# A lower bound from separate bonds, with squares for the couplings between them: the π electrons of oxamide with its O6–C4–N5–H9 dihedral at 30°

Oxamide (C₂H₄N₂O₂, SMILES NC(=O)C(N)=O, with its heavy atoms numbered from the left), turned about its C4–N5 bond so that the dihedral O6–C4–N5–H9 is 30° (from 0°). Bond lengths in Å: N1–C2 1.34; C2–O3, C4–O6 1.21. We keep 6 electrons in 5 atom-centred combinations of RHF/6-31G orbitals, and freeze the other 40. They are 1 = p(N1), 2 = p(C2), 3 = p(O3), 4 = p(C4), 5 = p(O6). Only the Coulomb integrals (pp|qq) are kept, and the mean field of the others is included in h. Off-diagonal elements of h that are smaller than 20 millihartree are dropped.

H = Σ h_pq E_pq + ½ Σ (pq|rs) (E_pq E_rs − δ_qr E_ps), where E_pq = a†_p↑ a_q↑ + a†_p↓ a_q↓. It is defined by these rounded integrals, in units of 5 millihartree, with h_pq = h_qp and (pq|rs) = (qp|rs) = (rs|pq). Any others are zero.
h11 = −392, h22 = −389, h33 = −383, h44 = −316, h55 = −360, h12 = −29, h13 = 5, h23 = −35, h24 = −21, h45 = −36
(11|11) = 137, (11|22) = 68, (11|33) = 44, (11|44) = 41, (11|55) = 38, (22|22) = 132, (22|33) = 74, (22|44) = 60, (22|55) = 42, (33|33) = 161, (33|44) = 41, (33|55) = 30, (44|44) = 124, (44|55) = 72, (55|55) = 158

Proved bounds are rounded outwards, the gaps between them come from the printed numbers, and a number after “at most” is rounded up. Means, estimates and other approximate numbers below are rounded one at a time, so a list of them can miss its exact total in the last digit, and one that shows as zero may just be small. The bounds and gains that are used to compare choices come from unrounded coefficients, so a proof with rounded ones can differ from them. Choices that are combined are tuned again together, so their gains do not simply add.

The aim is to bound the lowest energy E of 6 electrons from below, while solving nothing larger than two orbitals. Write E12 for E_pq with p = 1 and q = 2, n1 = E11, T12 = E12 + E21, d1 = n1 (n1 − 1)/2 for double occupation, and |X|² = X†X.

## Choosing the fragments

Keep together pairs of orbitals that form bonds in the Hartree–Fock state, and give each fragment the number of electrons that it has there, rounded:
A: orbital 1, with two electrons
B: orbitals 2 and 3, joined by h23 = −35, with two electrons
C: orbitals 4 and 5, joined by h45 = −36, with two electrons
Solving each bond in the mean field of the rest gives occupations near m = (2, 0.7, 1.3, 0.7, 1.3). The potential that these put on each orbital from the other fragments is (182.9, 232.6, 155.7, 177.3, 144.4). Measure each fragment's excess of electrons Q, and each bond's dipole D, from them:
QA = n1 − 2, QB = n2 + n3 − 2, QC = n4 + n5 − 2
DB = (n2 − n3)/2 + 0.3, DC = (n4 − n5)/2 + 0.3

Then, with the mean field's double counting as the constant,
H = −521.43 + HA + HB + HC + W − 29 T12 + 5 T13 − 21 T24
HA = −209.1 n1 + 137 d1
HB = −156.4 n2 − 227.3 n3 + 132 d2 + 161 d3 + 74 n2 n3 − 35 T23
HC = −138.7 n4 − 215.6 n5 + 124 d4 + 158 d5 + 72 n4 n5 − 36 T45
W = 56 QA QB + 39.5 QA QC + 24 QA DB + 3 QA DC + 43.25 QB QC + 14.5 QB DC + 15.5 QC DB + 7 DB DC

## A trial state

Each bond's lowest singlet comes from a 3 × 3 matrix. With the electrons created in the order of their orbitals, up before down, the fragments' states are close to
φA = |2⟩, with ⟨HA⟩ ≈ −281.20
φB = 19|20⟩ + 48|↑↓⟩ − 48|↓↑⟩ + 50|02⟩, with ⟨HB⟩ ≈ −360.16 and ⟨DB²⟩ ≈ 0.30
φC = 17|20⟩ + 44|↑↓⟩ − 44|↓↑⟩ + 50|02⟩, with ⟨HC⟩ ≈ −337.02 and ⟨DC²⟩ ≈ 0.31
From the unrounded means, their product Φ has an energy of about −1499.82. Mixing in a little of what the couplings do to it, in amounts that are tuned numerically with the whole of H, gives
ψ = (1 − 0.03 DB DC + 0.33 E21 + 0.11 E24 + 0.02 E25 − 0.14 E31 − 0.06 E34 + 0.1 E42 + 0.01 E43 − 0.05 E52) Φ
and summing exactly over its determinants shows that E ≤ −1521.33.

## A first bound

Each T lies between −2 and 2, so the hops between fragments contribute at least −110. W has only cross terms, and since 2xy ≥ −x² − y², it becomes a sum of squares once enough of each Q² and D² is added. What is added is subtracted from that fragment's Hamiltonian. The amounts are tuned numerically. A Q² costs nothing so long as the fragment still prefers its own number of electrons, but a D² costs its mean value, so the tuning keeps those small.

Completing squares exactly, with the last Q eliminated, confirms that
W + 52 QA² + 54.8 QB² + 58.9 QC² + 8 DB² + 6 DC² ≥ 0.
Subtract from each fragment's Hamiltonian all the terms that were added for it to complete squares, and also μQ, with μ = −19, which changes nothing as the Q add up to zero. Its lowest levels with each number of electrons, rounded down, are then these.

| fragment | 0 | 1 | 2 | 3 | 4 |
| --- | --- | --- | --- | --- | --- |
| A | −246.00 | −280.10 | −281.20 | none | none |
| B | −257.92 | −316.51 | −362.62 | −359.19 | −360.32 |
| C | −274.14 | −308.47 | −338.92 | −329.41 | −336.74 |

Adding the lowest of each gives E ≥ −521.43 − 110 − 281.2 − 362.62 − 338.92 = −1614.17.

The lower bound is at most 92.84 below the upper bound. Evaluating each nonnegative part in ψ shows where that slack lies.

| part | slack |
| --- | --- |
| the bound on the hops | 76.76 |
| the quadratic form | 14.03 |
| fragment A, above its lowest level | 0.21 |
| fragment B, above its lowest level | 1.37 |
| fragment C, above its lowest level | 0.46 |
| rounding of the total and of the rows above | 0.01 |

## What to improve

The couplings lower the energy from Φ to ψ by only about 21.51, as they act at second order, while this bound pays for them at first order. The cure is to use squares whose large part gives zero on Φ.

For the hops, it may help to use each bond's bonding and antibonding orbitals, which are nearly full and nearly empty unless the bond is stretched. Name them after the bond, with a star for antibonding. Before normalizing, simple ones are
B = (3, 4) and B* = (4, −3) on orbitals 2 and 3, with ⟨nB*⟩ ≈ 0.07 in φB
C = (3, 4) and C* = (4, −3) on orbitals 4 and 5, with ⟨nC*⟩ ≈ 0.06 in φC
Between the normalized orbitals, the hops are
−13.4 T(1, B) − 26.2 T(1, B*) − 7.56 T(B, C) − 10.08 T(B, C*) − 10.08 T(B*, C) − 13.44 T(B*, C*)

With the best coefficients, better squares would gain this much (computed, not proved).

| better squares for | gain |
| --- | --- |
| the hops as they stand | 57.34 |
| the hops in terms of bonding and antibonding orbitals | 46.02 |
| the dipoles | 3.69 |

Combined with the dipoles, the two ways of treating the hops would gain about 66.93 and 52.72 in all, when tuned together. Treat the hops as they stand and the dipoles.

Besides rounding, two things can make a proof fall short: its tuning leaves safety margins, and it doesn't split a coupling between two fragments if either unrounded part would be under a fifth of it.

## Squares for the charge transfer

Let [Q > 0] and [Q < 0] project on too many and too few electrons in the fragment of orbital p. Removing an electron from p either starts from Q > 0 or ends at Q < 0, so, summing over spin,
|α a_p [Q > 0] + τ a_q|²/α + |α′ a_p† [Q < 0] − τ a_q†|²/α′ = τ T_pq + α n_p [Q > 0] + (τ²/α) n_q + α′ (2 − n_p) [Q < 0] + (τ²/α′)(2 − n_q).
The terms with α and α′ act only on ionized fragments, whose levels have room to come down. A hop's coefficient can be split into a part τ for each of its ends, to use the room in both fragments. With tuned values, and rounding up,
−29 T12 + 42(2 − n1) [QA < 0] + 20.03(2 − n2) ≥ 0
5 T13 + 4.74(2 − n1) [QA < 0] + 5.28(2 − n3) ≥ 0
−7 T24 + 9.23 n2 [QB > 0] + 5.31 n4 + 39(2 − n2) [QB < 0] + 1.26(2 − n4) ≥ 0
−14 T24 + 21.5 n4 [QC > 0] + 9.12 n2 + 51.4(2 − n4) [QC < 0] + 3.82(2 − n2) ≥ 0

## Squares for the dispersion

Give half of each product of two dipoles to each of its bonds. The terms of W with a dipole are then Σ D V, where the fields are
VB = 24 QA + 15.5 QC + 3.5 DC
VC = 3 QA + 14.5 QB + 3.5 DB
D doesn't vanish on a bond's state φ, but the anti-Hermitian current E_pq − E_qp excites φ in nearly the same way. So R = D + y (E_pq − E_qp) nearly annihilates it, when y minimizes the length of Rφ:
RB = DB − 0.33(E23 − E32), with ⟨|RB|²⟩ ≈ 0.013 in φB
RC = DC − 0.33(E45 − E54), with ⟨|RC|²⟩ ≈ 0.014 in φC
The current drops out of the cross term of the square w |R + V/2w|² = w |R|² + D V + V²/4w, because it commutes with V. That replaces D V by −V²/4w, a polarization energy, and subtracts w |R|² from the bond's Hamiltonian. So w can grow until that brings one of the bond's other levels down to φ. Tuning all the coefficients together gives w = 42.3 for B and w = 24.3 for C. What is left of W is its terms with two Q, which we call W′.

## The improved bound

Completing squares exactly, with the last Q eliminated, confirms that
W′ − VB²/169.2 − VC²/97.2 + 27.1 QA² + 34.5 QB² + 13.1 QC² + 0.7 DB² + 0.7 DC² ≥ 0.
Subtract from each fragment's Hamiltonian all the terms that were added for it to complete squares, and also μQ, with μ = 3, which changes nothing as the Q add up to zero. Its lowest levels with each number of electrons, rounded down, are then these.

| fragment | 0 | 1 | 2 | 3 | 4 |
| --- | --- | --- | --- | --- | --- |
| A | −195.88 | −279.94 | −281.20 | none | none |
| B | −272.13 | −400.63 | −402.73 | −402.44 | −362.97 |
| C | −153.97 | −341.42 | −342.85 | −342.55 | −252.87 |

Adding the lowest of each gives E ≥ −521.43 − 281.2 − 402.73 − 342.85 = −1548.21.

The lower bound is at most 26.88 below the upper bound. Evaluating each nonnegative part in ψ shows where that slack lies.

| part | slack |
| --- | --- |
| the squares for T12 | 5.79 |
| the squares for T13 | 1.22 |
| the squares for T24 | 16.84 |
| the square with RB | 0.72 |
| the square with RC | 0.60 |
| the quadratic form | 0.49 |
| fragment A, above its lowest level | 0.24 |
| fragment B, above its lowest level | 0.85 |
| fragment C, above its lowest level | 0.12 |
| rounding of the total and of the rows above | 0.01 |

## Result

So −1548.21 ≤ E ≤ −1521.33 is proved for this Hamiltonian. The window is 26.88 wide (about 134 millihartree). Diagonalizing in floating point gives E ≈ −1524.32, which isn't part of the proof.

# The same method for 6 electrons in 5 orbitals of formamidine with its H4–N1–C–N3 dihedral at 30°

Formamidine (CH₄N₂, SMILES NC=N, with its heavy atoms numbered from the left), turned about its N1–C bond so that the dihedral H4–N1–C–N3 is 30° (from 8°). Bond lengths in Å: C–N3 1.26; N1–H4 1.01. We keep 6 electrons in 5 atom-centred combinations of RHF/6-31G* orbitals, and freeze the other 18. They are 1 = sp(N1→H4), 2 = s(H4), 3 = p(N1), 4 = p(C), 5 = p(N3). Only the Coulomb integrals (pp|qq) and the larger exchange integrals (pq|pq) are kept, and the mean field of the others is included in h. Off-diagonal elements of h that are smaller than 20 millihartree are dropped.

H = Σ h_pq E_pq + ½ Σ (pq|rs) (E_pq E_rs − δ_qr E_ps), where E_pq = a†_p↑ a_q↑ + a†_p↓ a_q↓. It is defined by these rounded integrals, in units of 10 millihartree, with h_pq = h_qp and (pq|rs) = (qp|rs) = (rs|pq). Any others are zero.
h11 = −304, h22 = −210, h33 = −269, h44 = −196, h55 = −173, h12 = −44, h13 = −2, h14 = −6, h23 = −2, h34 = −11, h35 = 3, h45 = −17
(11|11) = 95, (11|22) = 53, (11|33) = 68, (11|44) = 32, (11|55) = 22, (22|22) = 80, (22|33) = 40, (22|44) = 24, (22|55) = 19, (33|33) = 67, (33|44) = 33, (33|55) = 22, (44|44) = 63, (44|55) = 36, (55|55) = 71
(13|13) = 7

The aim is to bound the lowest energy E of 6 electrons from below, while solving nothing larger than two orbitals.

An exchange integral K = (pq|pq) contributes −½ K n_p n_q − 2K S_p·S_q + K P_pq to H, where S_p is the spin in orbital p and P_pq = (E_pq² + E_qp²)/2 moves a pair. Between fragments, count its first term as part of the Coulomb repulsion.

## Choosing the fragments

Keep together pairs of orbitals that form bonds in the Hartree–Fock state, and give each fragment the number of electrons that it has there, rounded:
A: orbitals 1 and 2, joined by h12 = −44, with two electrons
B: orbital 3, with two electrons
C: orbitals 4 and 5, joined by h45 = −17, with two electrons
Solving each bond in the mean field of the rest gives occupations near m = (1.2, 0.8, 2, 0.9, 1.1). The potential that these put on each orbital from the other fragments is (182, 122.5, 163.3, 123.6, 85.6). Measure each fragment's excess of electrons Q, and each bond's dipole D, from them:
QA = n1 + n2 − 2, QB = n3 − 2, QC = n4 + n5 − 2
DA = (n1 − n2)/2 − 0.2, DC = (n4 − n5)/2 + 0.1

Then, with the mean field's double counting as the constant,
H = −424.2 + HA + HB + HC + W − 2 T13 − 6 T14 − 2 T23 − 11 T34 + 3 T35 − 14 S1·S3 + 7 P13
HA = −122 n1 − 87.5 n2 + 95 d1 + 80 d2 + 53 n1 n2 − 44 T12
HB = −105.7 n3 + 67 d3
HC = −72.4 n4 − 87.4 n5 + 63 d4 + 71 d5 + 36 n4 n5 − 17 T45
W = 52.25 QA QB + 24.25 QA QC + 7.5 QA DC + 27.5 QB QC + 24.5 QB DA + 11 QB DC + 5.5 QC DA + 5 DA DC

## A trial state

Each bond's lowest singlet comes from a 3 × 3 matrix. With the electrons created in the order of their orbitals, up before down, the fragments' states are close to
φA = 50|20⟩ + 47|↑↓⟩ − 47|↓↑⟩ + 30|02⟩, with ⟨HA⟩ ≈ −231.67 and ⟨DA²⟩ ≈ 0.39
φB = |2⟩, with ⟨HB⟩ ≈ −144.40
φC = 26|20⟩ + 50|↑↓⟩ − 50|↓↑⟩ + 40|02⟩, with ⟨HC⟩ ≈ −146.34 and ⟨DC²⟩ ≈ 0.30
From the unrounded means, their product Φ has an energy of about −946.61. Mixing in a little of what the couplings do to it, in amounts that are tuned numerically with the whole of H, gives
ψ = (1 − 0.03 DA DC + 0.03 E14 − 0.02 E24 + 0.03 E41 + 0.02 E42 + 0.23 E43 − 0.08 E53) Φ
and summing exactly over its determinants shows that E ≤ −951.60.

## A first bound

Each T lies between −2 and 2, so the hops between fragments contribute at least −48. Each P_pq − 2 S_p·S_q is at least −1, as its two parts act on different occupations, so the exchange contributes at least −7.

Completing squares exactly, with the last Q eliminated, confirms that
W + 43.4 QA² + 42.5 QB² + 2.1 QC² + 6.2 DA² + 2.3 DC² ≥ 0.
Subtract from each fragment's Hamiltonian all the terms that were added for it to complete squares, and also μQ, with μ = 13, which changes nothing as the Q add up to zero. Its lowest levels with each number of electrons, rounded down, are then these.

| fragment | 0 | 1 | 2 | 3 | 4 |
| --- | --- | --- | --- | --- | --- |
| A | −147.85 | −183.78 | −234.17 | −223.77 | −231.85 |
| B | −144.00 | −135.20 | −144.40 | none | none |
| C | 17.57 | −88.09 | −147.05 | −133.71 | −76.03 |

Adding the lowest of each gives E ≥ −424.2 − 48 − 7 − 234.17 − 144.4 − 147.05 = −1004.82.

The lower bound is at most 53.22 below the upper bound.

| part | slack |
| --- | --- |
| the bound on the hops | 39.37 |
| the bound on the exchange | 7.00 |
| the quadratic form | 4.53 |
| fragment A, above its lowest level | 0.15 |
| fragment B, above its lowest level | 0.82 |
| fragment C, above its lowest level | 1.33 |
| rounding of the total and of the rows above | 0.02 |

## What to improve

The couplings lower the energy from Φ to ψ by only about 4.99, as they act at second order, while this bound pays for them at first order.

For the hops, it may help to use each bond's bonding and antibonding orbitals, which are nearly full and nearly empty unless the bond is stretched. Before normalizing, simple ones are
A = (4, 3) and A* = (3, −4) on orbitals 1 and 2, with ⟨nA*⟩ ≈ 0.02 in φA
C = (1, 1) and C* = (1, −1) on orbitals 4 and 5, with ⟨nC*⟩ ≈ 0.09 in φC
Between the normalized orbitals, the hops are
−2.8 T(A, 3) + 0.4 T(A*, 3) − (24/√50) T(A, C) − (24/√50) T(A, C*) − (18/√50) T(A*, C) − (18/√50) T(A*, C*) − (8/√2) T(3, C) − (14/√2) T(3, C*)

With the best coefficients, better squares would gain this much (computed, not proved).

| better squares for | gain |
| --- | --- |
| the hops as they stand | 28.38 |
| the hops in terms of bonding and antibonding orbitals | 32.74 |
| the exchange | 6.46 |
| the dipoles | 2.92 |

Combined with the exchange and the dipoles, the two ways of treating the hops would gain about 42.60 and 45.61 in all, when tuned together. Treat the hops in terms of bonding and antibonding orbitals, the exchange and the dipoles.

## Squares for the hops that Pauli's principle blocks

A hop τ T between two nearly full orbitals p and q can hardly act. Summing over spin, |α a_p† − τ a_q†|²/α = τ T_pq + α (2 − n_p) + (τ²/α)(2 − n_q), in which both new terms nearly vanish on Φ. Between two nearly empty orbitals, use |α a_p + τ a_q|²/α in the same way. With α tuned, and rounding up,
−2.8 T(A, 3) + 5.8(2 − nA) + 1.36(2 − n3) ≥ 0
−(24/√50) T(A, C) + 5.42(2 − nA) + 2.13(2 − nC) ≥ 0
−(18/√50) T(A*, C*) + 4.05 nA* + 1.6 nC* ≥ 0
−(8/√2) T(3, C) + 4.36(2 − n3) + 7.35(2 − nC) ≥ 0

## Squares for the charge transfer

With tuned values, and rounding up,
0.4 T(A*, 3) + 1.6 nA* [QA > 0] + 0.1 n3 + 2.6(2 − nA*) [QA < 0] + 0.07(2 − n3) ≥ 0
−(24/√50) T(A, C*) + 5.12 nA [QA > 0] + 2.25 nC* + 39(2 − nA) [QA < 0] + 0.3(2 − nC*) ≥ 0
−(18/√50) T(A*, C) + 1.52 nC [QC > 0] + 4.29 nA* + 25(2 − nC) [QC < 0] + 0.26(2 − nA*) ≥ 0
−(10/√2) T(3, C*) + 15.8(2 − n3) [QB < 0] + 3.17(2 − nC*) ≥ 0
−(4/√2) T(3, C*) + 7.3 nC* [QC > 0] + 1.1 n3 + 12(2 − nC*) [QC < 0] + 0.67(2 − n3) ≥ 0

## Squares for the exchange

The spin S_p of one orbital in a bond turns the bond's singlet into its triplet. So does the anti-Hermitian spin current S_pq − S_qp, where S_pq = ½ a_p† σ a_q with σ the Pauli matrices. A combination Y of the two annihilates the singlet if, apart from its sign, the current's coefficient is the covalent amplitude divided by the sum of the ionic ones. Rounding that gives
Y1 = S1 − 0.59(S12 − S21)

The spin of a filled or empty orbital gives zero on Φ as it is, so there Y_p = S_p. For a spin S_r in another fragment, summing over components, |α Y_p + ½ τ S_r|²/α = τ S_p·S_r + α |Y_p|² + (τ²/4α) S_r², and α can grow until an excited level of p's fragment comes down to its ground state. With tuned values, and rounding up,
−14 S1·S3 + 11.8|Y1|² + 4.16 S3² ≥ 0

Removing a pair from orbital p, with b_p = a_p↓ a_p↑, either starts from Q > 0 in its fragment or ends at Q < −1. With brackets for the projectors on these, and e_p = 1 − n_p + d_p for an empty orbital, the squares |α b_p [Q > 0] + τ b_q|²/α + |α′ b_p† [Q < −1] + τ b_q†|²/α′ give, after rounding up,
7 P13 + 9.52 e3 [QB < −1] + 5.15 e1 ≥ 0

## Squares for the dispersion

The terms of W with a dipole are then Σ D V, where the fields are
VA = 24.5 QB + 5.5 QC + 2.5 DC
VC = 7.5 QA + 11 QB + 2.5 DA
D doesn't vanish on a bond's state φ, but the anti-Hermitian current E_pq − E_qp excites φ in nearly the same way. So R = D + y (E_pq − E_qp) nearly annihilates it, when y minimizes the length of Rφ:
RA = DA − 0.41(E12 − E21), with ⟨|RA|²⟩ ≈ 0.001 in φA
RC = DC − 0.32(E45 − E54), with ⟨|RC|²⟩ ≈ 0.004 in φC
Tuning all the coefficients together gives w = 41.2 for A and w = 19.1 for C.

## The improved bound

Completing squares exactly, with the last Q eliminated, confirms that
W′ − VA²/164.8 − VC²/76.4 + 25 QA² + 31.5 QB² + 0.5 QC² + 0.5 DA² + 0.5 DC² ≥ 0.
Subtract from each fragment's Hamiltonian all the terms that were added for it to complete squares, and also μQ, with μ = 17, which changes nothing as the Q add up to zero. Its lowest levels with each number of electrons, rounded down, are then these.

| fragment | 0 | 1 | 2 | 3 | 4 |
| --- | --- | --- | --- | --- | --- |
| A | −178.98 | −231.33 | −233.69 | −232.85 | −197.79 |
| B | −146.04 | −146.78 | −146.80 | none | none |
| C | −68.10 | −152.87 | −154.89 | −154.17 | −103.14 |

Adding the lowest of each gives E ≥ −424.2 − 233.69 − 146.8 − 154.89 = −959.58.

The lower bound is at most 7.98 below the upper bound.

| part | slack |
| --- | --- |
| the squares for T(A, 3) | 0.30 |
| the squares for T(A*, 3) | 0.21 |
| the squares for T(A, C) | 0.25 |
| the squares for T(A, C*) | 0.69 |
| the squares for T(A*, C) | 0.70 |
| the squares for T(A*, C*) | 0.38 |
| the squares for T(3, C) | 0.63 |
| the squares for T(3, C*) | 2.29 |
| the squares for S1·S3 | 0.28 |
| the squares for P13 | 0.59 |
| the square with RA | 0.25 |
| the square with RC | 0.19 |
| the quadratic form | 0.37 |
| fragment A, above its lowest level | 0.30 |
| fragment B, above its lowest level | 0.00 |
| fragment C, above its lowest level | 0.54 |
| rounding of the total and of the rows above | 0.01 |

## Result

So −959.58 ≤ E ≤ −951.60 is proved for this Hamiltonian. The window is 7.98 wide (about 80 millihartree). Diagonalizing in floating point gives E ≈ −951.99, which isn't part of the proof.

# The same method for 6 electrons in 5 orbitals of formamidine with its H4–N1–C–N3 dihedral at 90°

Formamidine (CH₄N₂, SMILES NC=N, with its heavy atoms numbered from the left), turned about its N1–C bond so that the dihedral H4–N1–C–N3 is 90° (from 8°). Bond lengths in Å: C–N3 1.26; N1–H4 1.01. We keep 6 electrons in 5 atom-centred combinations of RHF/6-31G* orbitals, and freeze the other 18. They are 1 = sp(N1→H4), 2 = s(H4), 3 = p(N1), 4 = p(C), 5 = p(N3). Only the Coulomb integrals (pp|qq) and the larger exchange integrals (pq|pq) are kept, and the mean field of the others is included in h. Off-diagonal elements of h that are smaller than 20 millihartree are dropped.

H = Σ h_pq E_pq + ½ Σ (pq|rs) (E_pq E_rs − δ_qr E_ps), where E_pq = a†_p↑ a_q↑ + a†_p↓ a_q↓. It is defined by these rounded integrals, in units of 10 millihartree, with h_pq = h_qp and (pq|rs) = (qp|rs) = (rs|pq). Any others are zero.
h11 = −305, h22 = −209, h33 = −268, h44 = −195, h55 = −169, h12 = −44, h13 = −2, h14 = −11, h15 = 2, h23 = −2, h34 = 2, h45 = −17
(11|11) = 95, (11|22) = 53, (11|33) = 67, (11|44) = 32, (11|55) = 21, (22|22) = 80, (22|33) = 39, (22|44) = 24, (22|55) = 17, (33|33) = 64, (33|44) = 33, (33|55) = 22, (44|44) = 63, (44|55) = 36, (55|55) = 72
(13|13) = 7

The aim is to bound the lowest energy E of 6 electrons from below, while solving nothing larger than two orbitals.

## Choosing the fragments

Keep together pairs of orbitals that form bonds in the Hartree–Fock state, and give each fragment the number of electrons that it has there, rounded:
A: orbitals 1 and 2, joined by h12 = −44, with two electrons
B: orbital 3, with two electrons
C: orbitals 4 and 5, joined by h45 = −17, with two electrons
Solving each bond in the mean field of the rest gives occupations near m = (1.2, 0.8, 2, 0.9, 1.1). The potential that these put on each orbital from the other fragments is (178.9, 118.3, 161.3, 123.6, 82.8). Measure each fragment's excess of electrons Q, and each bond's dipole D, from them:
QA = n1 + n2 − 2, QB = n3 − 2, QC = n4 + n5 − 2
DA = (n1 − n2)/2 − 0.2, DC = (n4 − n5)/2 + 0.1

Then, with the mean field's double counting as the constant,
H = −417.12 + HA + HB + HC + W − 2 T13 − 11 T14 + 2 T15 − 2 T23 + 2 T34 − 14 S1·S3 + 7 P13
HA = −126.1 n1 − 90.7 n2 + 95 d1 + 80 d2 + 53 n1 n2 − 44 T12
HB = −106.7 n3 + 64 d3
HC = −71.4 n4 − 86.2 n5 + 63 d4 + 72 d5 + 36 n4 n5 − 17 T45
W = 51.25 QA QB + 23.5 QA QC + 9 QA DC + 27.5 QB QC + 24.5 QB DA + 11 QB DC + 6 QC DA + 4 DA DC

## A trial state

Each bond's lowest singlet comes from a 3 × 3 matrix. With the electrons created in the order of their orbitals, up before down, the fragments' states are close to
φA = 50|20⟩ + 47|↑↓⟩ − 47|↓↑⟩ + 30|02⟩, with ⟨HA⟩ ≈ −239.15 and ⟨DA²⟩ ≈ 0.39
φB = |2⟩, with ⟨HB⟩ ≈ −149.40
φC = 27|20⟩ + 50|↑↓⟩ − 50|↓↑⟩ + 39|02⟩, with ⟨HC⟩ ≈ −143.90 and ⟨DC²⟩ ≈ 0.30
From the unrounded means, their product Φ has an energy of about −949.57. Mixing in a little of what the couplings do to it, in amounts that are tuned numerically with the whole of H, gives
ψ = (1 − 0.03 DA DC + 0.06 E14 − 0.04 E24 + 0.07 E41 + 0.05 E42 − 0.04 E43 − 0.02 E51) Φ
and summing exactly over its determinants shows that E ≤ −951.20.

## A first bound

Each T lies between −2 and 2, so the hops between fragments contribute at least −38. Each P_pq − 2 S_p·S_q is at least −1, as its two parts act on different occupations, so the exchange contributes at least −7.

Completing squares exactly, with the last Q eliminated, confirms that
W + 44.3 QA² + 41 QB² + 5.6 QC² + 5.9 DA² + 2 DC² ≥ 0.
Subtract from each fragment's Hamiltonian all the terms that were added for it to complete squares, and also μQ, with μ = 8, which changes nothing as the Q add up to zero. Its lowest levels with each number of electrons, rounded down, are then these.

| fragment | 0 | 1 | 2 | 3 | 4 |
| --- | --- | --- | --- | --- | --- |
| A | −161.44 | −193.42 | −241.53 | −230.63 | −240.04 |
| B | −148.00 | −139.70 | −149.40 | none | none |
| C | −6.42 | −95.39 | −144.51 | −128.24 | −74.62 |

Adding the lowest of each gives E ≥ −417.12 − 38 − 7 − 241.53 − 149.4 − 144.51 = −997.56.

The lower bound is at most 46.36 below the upper bound.

| part | slack |
| --- | --- |
| the bound on the hops | 35.01 |
| the bound on the exchange | 7.00 |
| the quadratic form | 3.26 |
| fragment A, above its lowest level | 0.63 |
| fragment B, above its lowest level | 0.02 |
| fragment C, above its lowest level | 0.43 |
| rounding of the total and of the rows above | 0.01 |

## What to improve

The couplings lower the energy from Φ to ψ by only about 1.63, as they act at second order, while this bound pays for them at first order.

For the hops, it may help to use each bond's bonding and antibonding orbitals, which are nearly full and nearly empty unless the bond is stretched. Before normalizing, simple ones are
A = (4, 3) and A* = (3, −4) on orbitals 1 and 2, with ⟨nA*⟩ ≈ 0.02 in φA
C = (1, 1) and C* = (1, −1) on orbitals 4 and 5, with ⟨nC*⟩ ≈ 0.09 in φC
Between the normalized orbitals, the hops are
−2.8 T(A, 3) + 0.4 T(A*, 3) − (36/√50) T(A, C) − (52/√50) T(A, C*) − (27/√50) T(A*, C) − (39/√50) T(A*, C*) + (2/√2) T(3, C) + (2/√2) T(3, C*)

With the best coefficients, better squares would gain this much (computed, not proved).

| better squares for | gain |
| --- | --- |
| the hops as they stand | 23.62 |
| the hops in terms of bonding and antibonding orbitals | 30.04 |
| the exchange | 6.44 |
| the dipoles | 2.75 |

Combined with the exchange and the dipoles, the two ways of treating the hops would gain about 37.18 and 41.06 in all, when tuned together. Treat the hops in terms of bonding and antibonding orbitals, the exchange and the dipoles.

## Squares for the hops that Pauli's principle blocks

With α tuned, and rounding up,
−2.8 T(A, 3) + 3.26(2 − nA) + 2.41(2 − n3) ≥ 0
−(36/√50) T(A, C) + 8.53(2 − nA) + 3.04(2 − nC) ≥ 0
−(39/√50) T(A*, C*) + 8.04 nA* + 3.79 nC* ≥ 0
(2/√2) T(3, C) + 2(2 − n3) + (2 − nC) ≥ 0

## Squares for the charge transfer

With tuned values, and rounding up,
0.4 T(A*, 3) + 2 nA* [QA > 0] + 0.08 n3 + 0.91(2 − nA*) [QA < 0] + 0.18(2 − n3) ≥ 0
−(41/√50) T(A, C*) + 8.25 nA [QA > 0] + 4.08 nC* + 42(2 − nA) [QA < 0] + 0.81(2 − nC*) ≥ 0
−(11/√50) T(A, C*) + 7.9 nC* [QC > 0] + 0.31 nA + 3(2 − nC*) [QC < 0] + 0.81(2 − nA) ≥ 0
−(27/√50) T(A*, C) + 3.64 nC [QC > 0] + 4.01 nA* + 29(2 − nC) [QC < 0] + 0.51(2 − nA*) ≥ 0
(2/√2) T(3, C*) + 5.7(2 − n3) [QB < 0] + 0.36(2 − nC*) ≥ 0

## Squares for the exchange

The spin S_p of one orbital in a bond turns the bond's singlet into its triplet. So does the anti-Hermitian spin current S_pq − S_qp, where S_pq = ½ a_p† σ a_q with σ the Pauli matrices. A combination Y of the two annihilates the singlet if, apart from its sign, the current's coefficient is the covalent amplitude divided by the sum of the ionic ones. Rounding that gives
Y1 = S1 − 0.59(S12 − S21)

With tuned values, and rounding up,
−14 S1·S3 + 5.56|Y1|² + 8.82 S3² ≥ 0

Removing a pair from orbital p, with b_p = a_p↓ a_p↑, either starts from Q > 0 in its fragment or ends at Q < −1. With brackets for the projectors on these, and e_p = 1 − n_p + d_p for an empty orbital, the squares |α b_p [Q > 0] + τ b_q|²/α + |α′ b_p† [Q < −1] + τ b_q†|²/α′ give
7 P13 + 12.1 e3 [QB < −1] + 4.05 e1 ≥ 0

## Squares for the dispersion

The terms of W with a dipole are then Σ D V, where the fields are
VA = 24.5 QB + 6 QC + 2 DC
VC = 9 QA + 11 QB + 2 DA
D doesn't vanish on a bond's state φ, but the anti-Hermitian current E_pq − E_qp excites φ in nearly the same way. So R = D + y (E_pq − E_qp) nearly annihilates it, when y minimizes the length of Rφ:
RA = DA − 0.41(E12 − E21), with ⟨|RA|²⟩ ≈ 0.001 in φA
RC = DC − 0.33(E45 − E54), with ⟨|RC|²⟩ ≈ 0.002 in φC
Tuning all the coefficients together gives w = 32.1 for A and w = 11.8 for C.

## The improved bound

Completing squares exactly, with the last Q eliminated, confirms that
W′ − VA²/128.4 − VC²/47.2 + 24.4 QA² + 32.2 QB² + 1.8 QC² + 0.4 DA² + 0.4 DC² ≥ 0.
Subtract from each fragment's Hamiltonian all the terms that were added for it to complete squares, and also μQ, with μ = 7, which changes nothing as the Q add up to zero. Its lowest levels with each number of electrons, rounded down, are then these.

| fragment | 0 | 1 | 2 | 3 | 4 |
| --- | --- | --- | --- | --- | --- |
| A | −200.99 | −239.93 | −242.15 | −241.89 | −204.72 |
| B | −147.48 | −148.89 | −149.56 | none | none |
| C | −67.75 | −145.93 | −147.89 | −147.73 | −96.35 |

Adding the lowest of each gives E ≥ −417.12 − 242.15 − 149.56 − 147.89 = −956.72.

The lower bound is at most 5.52 below the upper bound.

| part | slack |
| --- | --- |
| the squares for T(A, 3) | 0.08 |
| the squares for T(A*, 3) | 0.19 |
| the squares for T(A, C) | 0.38 |
| the squares for T(A, C*) | 1.17 |
| the squares for T(A*, C) | 0.67 |
| the squares for T(A*, C*) | 0.64 |
| the squares for T(3, C) | 0.08 |
| the squares for T(3, C*) | 0.53 |
| the squares for S1·S3 | 0.03 |
| the squares for P13 | 0.48 |
| the square with RA | 0.06 |
| the square with RC | 0.06 |
| the quadratic form | 0.24 |
| fragment A, above its lowest level | 0.32 |
| fragment B, above its lowest level | 0.00 |
| fragment C, above its lowest level | 0.59 |

## Result

So −956.72 ≤ E ≤ −951.20 is proved for this Hamiltonian. The window is 5.52 wide (about 55 millihartree). Diagonalizing in floating point gives E ≈ −951.32, which isn't part of the proof.